Two-electron density-matrix bounds for MgCCH, (5e, 7o)

The model geometry is linear, with these bond lengths in Å: Mg–C1 2.06; C1–C2 1.23; C2–H 1.08. H is the Coulomb Hamiltonian of 5 electrons in the 7 natural orbitals of a ²A₁ CASSCF/def2-SVP solution, with 10 inner orbitals (8 a₁, 1 b₁, 1 b₂) kept full. This finite model is defined by its integrals in double precision, and its lower bounds say nothing about the continuum.

Orbitals (C2v labels; main atomic weights; outer means beyond the valence shells):
1 (b₁), 2 (b₂): π(C1–C2); C2 2p 50%, C1 2p 49%
3 (a₁): σ on Mg; Mg 3s 70%, Mg 3p 23%
4 (b₁), 5 (b₂): π*(C1–C2); C1 2p 50%, C2 2p 50%
6 (b₁), 7 (b₂): outer π

The determinant Φ with occupations |2210000⟩ and unpaired spins up lies at −275.7208 hartree. E is H's lowest doublet eigenvalue, in millihartree (mEh) from there, and −E will be called the correlation energy. How closely does each positivity condition bound E, and what does it forbid?

Energy bounds are rounded outwards (lower ones down, upper ones up). The gaps and percentages that follow come from the printed numbers, and are rounded down where marked ≥.

⟨H⟩ is linear in the one- and two-electron density matrices (the moments), so its minimum under conditions that every state obeys is a lower bound, here certified in interval arithmetic. The minimizing moments are called the optimum. With annihilators a, occupations n = a†a and their total N, ⟨B†B⟩ ≥ 0 for any linear combination B of monomials aa (D), a†a† (Q) or a†a (G). For aaa (T1) or a†aa (T2), the three-electron terms cancel in ⟨B†B + BB†⟩ ≥ 0. With S_z = S = 1/2, the sum rules are ⟨X(N↑ − 3)⟩ = ⟨X(N↓ − 2)⟩ = ⟨XS₊⟩ = 0 for X = 1 or a†a. They fix 3 ↑↑, 6 ↑↓ and 1 ↓↓ electron pairs, and 6, 20 and 10 hole pairs. The 585 distinct moments fill blocks of these sizes.
operators | A₁ | A₂ | B₁ | B₂
D, Q, ΔS_z = 0 | 19 | 18 | 6 | 6
D, Q, ΔS_z = ±1 | 6 | 9 | 3 | 3
G, ΔS_z = 0 | 38 | 36 | 12 | 12
G, ΔS_z = ±1 | 19 | 18 | 6 | 6
T1, ΔS_z = ±1/2 | 24 | 27 | 48 | 48
T1, ΔS_z = ±3/2 | 6 | 9 | 10 | 10
T2, ΔS_z = ±1/2 | 79 | 81 | 165 | 165
T2, ΔS_z = ±3/2 | 24 | 27 | 48 | 48

H couples Φ by V = 203 mEh to a function with occupations |1111100⟩ that lies Δ = 987 above it, so those two alone reach about Δ/2 − √(V² + Δ²/4) = −40. Full CI (108 ²A₁ functions) gives a state Ψ with the leading weights |2210000⟩ 0.934, |1111100⟩ 0.023, |0212000⟩ 0.017, |2010200⟩ 0.017, |1110011⟩ 0.0033, |0210020⟩ 0.0015 and occupations 1.932, 1.932, 1.000, 0.061, 0.061, 0.007, 0.007. Ψ proves E ≤ −80.217 and is numerically exact, so a lower bound's gap to that is its own slack. Among cheaper upper bounds, CISD (45 functions) gives −76.5 and CISDT (89 functions) gives −77.6, with excitations counted by orbital occupations.

In the ladder, Pauli caps each spin orbital at one electron. An eigenvalue is the least value of a condition's mean square over B with coefficients of norm 1, and the last column has those below −10⁻⁵ of the next two conditions, at each optimum.
conditions | E ≥ | gap | gap over −E | seconds | eigenvalues
D | −522 | 441.783 | 551% | 0.09 | Q −1.5, G −2.7
D+Pauli | −492 | 411.783 | 513% | 0.1 | Q −0.91, G −1.6
DQ | −300 | 219.783 | 274% | 0.1 | G −0.55, T1 −0.27
DG | −84.32 | 4.103 | 5.1% | 0.2 | Q −0.019, T1 −0.019
DQG | −83.41 | 3.193 | 4.0% | 0.3 | T1 −0.0041, T2 −0.0054
DQG+T1 | −82.50 | 2.283 | 2.8% | 0.5 | T2 −0.0024
DQG+T2 | −80.549 | 0.332 | 0.41% | 2.9 | –
DQG+T1+T2 | −80.549 | 0.332 | 0.41% | 3.1 | –

D alone lets orbital 3 [σ on Mg] hold 2.50 electrons, and Pauli closes 6.8% of the D gap.

The D+Pauli optimum violates Q, for example on orbital 3 [σ on Mg]. For B = a†₃↑a†₃↓, B†B = (1−n₃↑)(1−n₃↓) = 1 − n₃↑ − n₃↓ + n₃↑n₃↓ has the rounded mean 0.000 in Ψ, but −0.910 in that optimum. In all, Q closes 47% of the D+Pauli gap. Imposing this inequality alone gives E ≥ −445, or 24% of the gain from Q.

The DQ optimum violates G, for example on orbitals 1, 2 [π(C1–C2)] and 4, 5 [π*(C1–C2)]. Take B₁ = a†₅↑a₂↑, B₂ = a†₁↑a₄↑ and B₃ = a†₁↓a₄↓.
rounded mean of | Ψ | DQ
B₁†B₁ = n₂↑(1−n₅↑) = n₂↑ − n₂↑n₅↑ | 0.965 | 0.849
B₂†B₂ = (1−n₁↑)n₄↑ = n₄↑ − n₁↑n₄↑ | 0.030 | 0.133
B₃†B₃ = (1−n₁↓)n₄↓ = n₄↓ − n₁↓n₄↓ | 0.030 | 0.114
B₁†B₂ = a†₂↑a₅↑a†₁↑a₄↑ = a†₁↑a†₂↑a₅↑a₄↑ | −0.058 | −0.338
B₁†B₃ = a†₂↑a₅↑a†₁↓a₄↓ = a†₁↓a†₂↑a₅↑a₄↓ | −0.086 | −0.330
B₂†B₃ = a†₄↑a₁↑a†₁↓a₄↓ = −a†₁↓a†₄↑a₄↓a₁↑ | 0.010 | 0.000
For B = B₁ + B₂ + B₃, the last column gives ⟨B†B⟩ = 0.849 + 0.133 + 0.114 − 2×0.338 − 2×0.330 + 2×0.000 = −0.240, against 0.757 in Ψ. In all, G closes 99% of the DQ gap. Imposing this 3×3 block alone gives E ≥ −289, or 5.1% of the gain from G. All of G on these 4 orbitals gives E ≥ −141.3, or 73% of that gain.

The DG optimum violates Q, for example on orbitals 1, 2 [π(C1–C2)] and 4, 5 [π*(C1–C2)]. Take B₁ = a†₄↑a†₄↓, B₂ = a†₅↑a†₅↓, B₃ = a†₂↑a†₂↓ and B₄ = a†₁↑a†₁↓.
rounded mean of | Ψ | DG
B₁†B₁ = (1−n₄↑)(1−n₄↓) = 1 − n₄↑ − n₄↓ + n₄↑n₄↓ | 0.958 | 0.958
B₂†B₂ = (1−n₅↑)(1−n₅↓) = 1 − n₅↑ − n₅↓ + n₅↑n₅↓ | 0.958 | 0.958
B₃†B₃ = (1−n₂↑)(1−n₂↓) = 1 − n₂↑ − n₂↓ + n₂↑n₂↓ | 0.021 | 0.022
B₄†B₄ = (1−n₁↑)(1−n₁↓) = 1 − n₁↑ − n₁↓ + n₁↑n₁↓ | 0.021 | 0.022
B₁†B₂ = a₄↓a₄↑a†₅↑a†₅↓ = a†₅↑a†₅↓a₄↓a₄↑ | 0.005 | 0.013
B₁†B₃ = a₄↓a₄↑a†₂↑a†₂↓ = a†₂↑a†₂↓a₄↓a₄↑ | −0.018 | −0.042
B₁†B₄ = a₄↓a₄↑a†₁↑a†₁↓ = a†₁↑a†₁↓a₄↓a₄↑ | −0.132 | −0.146
B₂†B₃ = a₅↓a₅↑a†₂↑a†₂↓ = a†₂↑a†₂↓a₅↓a₅↑ | −0.132 | −0.146
B₂†B₄ = a₅↓a₅↑a†₁↑a†₁↓ = a†₁↑a†₁↓a₅↓a₅↑ | −0.018 | −0.042
B₃†B₄ = a₂↓a₂↑a†₁↑a†₁↓ = a†₁↑a†₁↓a₂↓a₂↑ | 0.005 | −0.002
For B = B₁ + B₂ + 4B₃ + 4B₄, the last column gives ⟨B†B⟩ = 0.958 + 0.958 + 16×0.022 + 16×0.022 + 2×0.013 − 8×0.042 − 8×0.146 − 8×0.146 − 8×0.042 − 32×0.002 = −0.426, against 0.358 in Ψ. In all, Q closes 22% of the DG gap. Imposing this 4×4 block alone gives E ≥ −83.66, or 73% of the gain from Q. All of Q on these 4 orbitals gives E ≥ −83.66, or 73% of that gain.

The DQG optimum violates T1, for example on orbitals 1, 2 [π(C1–C2)] and 4, 5 [π*(C1–C2)]. Take B₁ = a₄↓a₂↓a₂↑ and B₂ = a₅↑a₂↓a₁↓ (braces are anticommutators).
rounded mean of | Ψ | DQG
{B₁†, B₁} = n₂↑n₂↓n₄↓ + (1−n₂↑)(1−n₂↓)(1−n₄↓) = 1 − n₂↑ − n₂↓ − n₄↓ + n₂↑n₂↓ + n₂↑n₄↓ + n₂↓n₄↓ | 0.0362 | 0.0397
{B₂†, B₂} = n₁↓n₂↓n₅↑ + (1−n₁↓)(1−n₂↓)(1−n₅↑) | 0.0075 | 0.0059
{B₁†, B₂} = [n₂↓ + (1−n₂↓)]a†₂↑a†₄↓a₅↑a₁↓ = a†₂↑a†₄↓a₅↑a₁↓ | −0.0151 | −0.0177
In the last column the cross term's size exceeds the Cauchy–Schwarz limit √(0.0397×0.0059) = 0.0153. For B = B₁ + 2B₂, ⟨B†B + BB†⟩ = 0.0397 + 4×0.0059 − 4×0.0177 = −0.0075, against 0.0058 in Ψ. In all, T1 closes 28% of the DQG gap. Imposing this 2×2 block alone gains next to nothing. All of T1 on these 4 orbitals gives E ≥ −83.33, or 8.8% of the gain from T1.

The DQG optimum violates T2, for example on orbitals 1, 2 [π(C1–C2)] and 4, 5 [π*(C1–C2)]. Take B₁ = a†₂↓a₅↑a₁↑ and B₂ = a†₅↓a₅↑a₄↑.
rounded mean of | Ψ | DQG
{B₁†, B₁} = n₁↑(1−n₂↓)n₅↑ + (1−n₁↑)n₂↓(1−n₅↑) = n₂↓ − n₁↑n₂↓ + n₁↑n₅↑ − n₂↓n₅↑ | 0.0368 | 0.0391
{B₂†, B₂} = n₄↑n₅↑(1−n₅↓) + (1−n₄↑)(1−n₅↑)n₅↓ | 0.0068 | 0.0061
{B₁†, B₂} = [n₅↑ + (1−n₅↑)]a†₁↑a†₅↓a₄↑a₂↓ = a†₁↑a†₅↓a₄↑a₂↓ | −0.0151 | −0.0177
In the last column the cross term's size exceeds the Cauchy–Schwarz limit √(0.0391×0.0061) = 0.0154. For B = B₁ + 2B₂, ⟨B†B + BB†⟩ = 0.0391 + 4×0.0061 − 4×0.0177 = −0.0073, against 0.0036 in Ψ. In all, T2 closes 90% of the DQG gap. Imposing this 2×2 block alone gains next to nothing. All of T2 on these 4 orbitals gives E ≥ −82.60, or 28% of the gain from T2.

The DQG+T1 optimum violates T2, for example on orbitals 1, 2 [π(C1–C2)] and 6, 7 [outer π]. Take B₁ = a†₇↓a₆↓a₂↑ and B₂ = a†₇↓a₇↑a₁↓.
rounded mean of | Ψ | DQG+T1
{B₁†, B₁} = n₂↑n₆↓(1−n₇↓) + (1−n₂↑)(1−n₆↓)n₇↓ = n₇↓ + n₂↑n₆↓ − n₂↑n₇↓ − n₆↓n₇↓ | 0.00329 | 0.00370
{B₂†, B₂} = n₁↓n₇↑(1−n₇↓) + (1−n₁↓)(1−n₇↑)n₇↓ | 0.00155 | 0.00130
{B₁†, B₂} = [(1−n₇↓) + n₇↓]a†₂↑a†₆↓a₇↑a₁↓ = a†₂↑a†₆↓a₇↑a₁↓ | −0.00211 | −0.00230
In the last column the cross term's size exceeds the Cauchy–Schwarz limit √(0.00370×0.00130) = 0.00219. For B = B₁ + 2B₂, ⟨B†B + BB†⟩ = 0.00370 + 4×0.00130 − 4×0.00230 = −0.00030, against 0.00105 in Ψ. In all, T2 closes 85% of the DQG+T1 gap. Imposing this 2×2 block alone gains next to nothing. All of T2 on these 4 orbitals gives E ≥ −82.39, or 5.6% of the gain from T2.

The optima's moments, here and above, are uncertified. In this selection, n with no arrow counts both spins, and S is an orbital's spin.
rounded mean of | Ψ | DQG+T1+T2 | DQG+T1 | DQG | DQ
n₁, n₂ | 1.932 | 1.931 | 1.927 | 1.926 | 1.703
n₃ | 1.000 | 1.000 | 1.000 | 0.999 | 1.000
n₄, n₅ | 0.061 | 0.062 | 0.065 | 0.067 | 0.264
n₆, n₇ | 0.007 | 0.007 | 0.007 | 0.008 | 0.034
a†₄↑a†₄↓a₁↓a₁↑ | −0.132 | −0.133 | −0.136 | −0.140 | −0.314
a†₆↑a†₆↓a₁↓a₁↑ | −0.039 | −0.039 | −0.043 | −0.045 | −0.102
a†₅↑a†₅↓a₁↓a₁↑ | −0.018 | −0.018 | −0.017 | −0.019 | −0.002
S₁·S₄ | −0.015 | −0.014 | −0.017 | −0.015 | 0.004
S₁·S₂ | −0.008 | −0.008 | −0.008 | −0.009 | 0.020

So −80.549 ≤ E ≤ −80.217. CISD provably holds at least 76.5/83.41 ≥ 91.7% of the correlation energy by DQG, and 76.5/80.549 ≥ 94.9% by DQG+T1+T2.